Casimir bounds for spins 1 on a centred cube with capped faces and no cube edges

All 15 sites have spin s = 1. H = Σ J Sᵢ·Sⱼ over 32 bonds:
J = 2 on 1–15, 2–15, 3–15, 4–15, 5–15, 6–15, 7–15, 8–15
J = 1 on 1–9, 1–11, 1–13, 2–10, 2–11, 2–13, 3–9, 3–12, 3–13, 4–10, 4–12, 4–13, 5–9, 5–11, 5–14, 6–10, 6–11, 6–14, 7–9, 7–12, 7–14, 8–10, 8–12, 8–14
Bound E₀, the lowest of its 1.4×10⁷ energies, by splitting H into solvable pieces.

Bounds are rounded outwards (lower ones down, upper ones up). Gaps, the slack and its shares come from the printed numbers.

If H is a sum of pieces, E₀ is at least the sum of their lowest eigenvalues. S(A) sums the spins on the sites A, so S(A)² = Σ s(s+1) + 2Σ Sᵢ·Sⱼ. Two such spins of sizes a and b, coupled to c (written a ⊗ b → c), have S(A)·S(B) = [c(c+1) − a(a+1) − b(b+1)]/2. Images are under the 48 symmetries generated by (3 5)(4 6)(11 13)(12 14), (2 3)(6 7)(9 11)(10 12) and (1 2)(3 4)(5 6)(7 8)(9 10).

Minimizing each bond, E₀ ≥ −24×1×(1 + 1) − 8×2×1×(1 + 1) = −80. That would need S₁₅·S(1…8) = −8×2 = −16, below its minimum −9.

A star is a site with some of its neighbours. A linear program shares the couplings among stars:
  2 S₁₅·S(1…8) ≥ −2×1×(8 + 1) = −18
  S₉·S(1,3,5,7) ≥ −1×(4 + 1) = −5 [6 images]
So E₀ ≥ −18 − 6×5 = −48. Bicliques such as S(9,15)·S(1,3,5,7) gain nothing.

Any state's mean energy bounds E₀ from above. A collinear state with 9…15 down satisfies every bond and gives −8×2 − 24×1 = −40. In a coupled state Sᵢ acts as gᵢS(A) (projection theorem), with g = 1 at first. Joining A to B adds the energy K times the product S(A)·S(B), where K = Σ J gᵢgⱼ over the bonds between them:
  Align S(1…8) to 8: g = 1/8.
  Align S(9…15) to 7: g = 1/7.
  S(1…8) with S(9…15), 8 ⊗ 7 → 1: product (2 − 72 − 56)/2 = −63, K = 24×1×(1/8)×(1/7) + 8×2×(1/8)×(1/7) = 5/7, energy −45.
So E₀ ≤ −45, with S = 1.

method | certified E₀ | relative gap to −46.533
32 bonds | ≥ −80.000 | 72%
+ 401 stars | ≥ −48.000 | 3.2%
+ 90 bicliques | ≥ −48.000 | 3.2%
+ mixtures of S(A)², S(B)², S(A)·S(B) on pairs, ≤ 6 connected sites, stars or bicliques (0.1 s) | ≥ −48.000 | 3.2%
SDP, ⟨O†O⟩ ≥ 0 for O linear in the spins (9 moments, <0.1 s) | ≥ −80.001 | 72%
SDP, O quadratic (201 moments, 0.4 s) | ≥ −46.641 | 0.23%
collinear | ≤ −40.000 | 14%
coupled | ≤ −45.000 | 3.3%
matrix-product state (80 multiplets kept, S = 1, 4 s) | ≤ −46.533 | 0

Uncertified ⟨Sᵢ·Sⱼ⟩, averaged over images, in the matrix-product state (coupled state in brackets): −1.204 (−1.125) on 1–9, −1.103 (−1.125) on 1–15. The last split's slack, −46.533 + 48 = 1.467, divides among its pieces by how far their means in that state (from unrounded correlations) exceed their minima:
piece | mean | minimum | share with images
S₉·S(1,3,5,7) | −4.815 | −5 | 76%
2 S₁₅·S(1…8) | −17.646 | −18 | 24%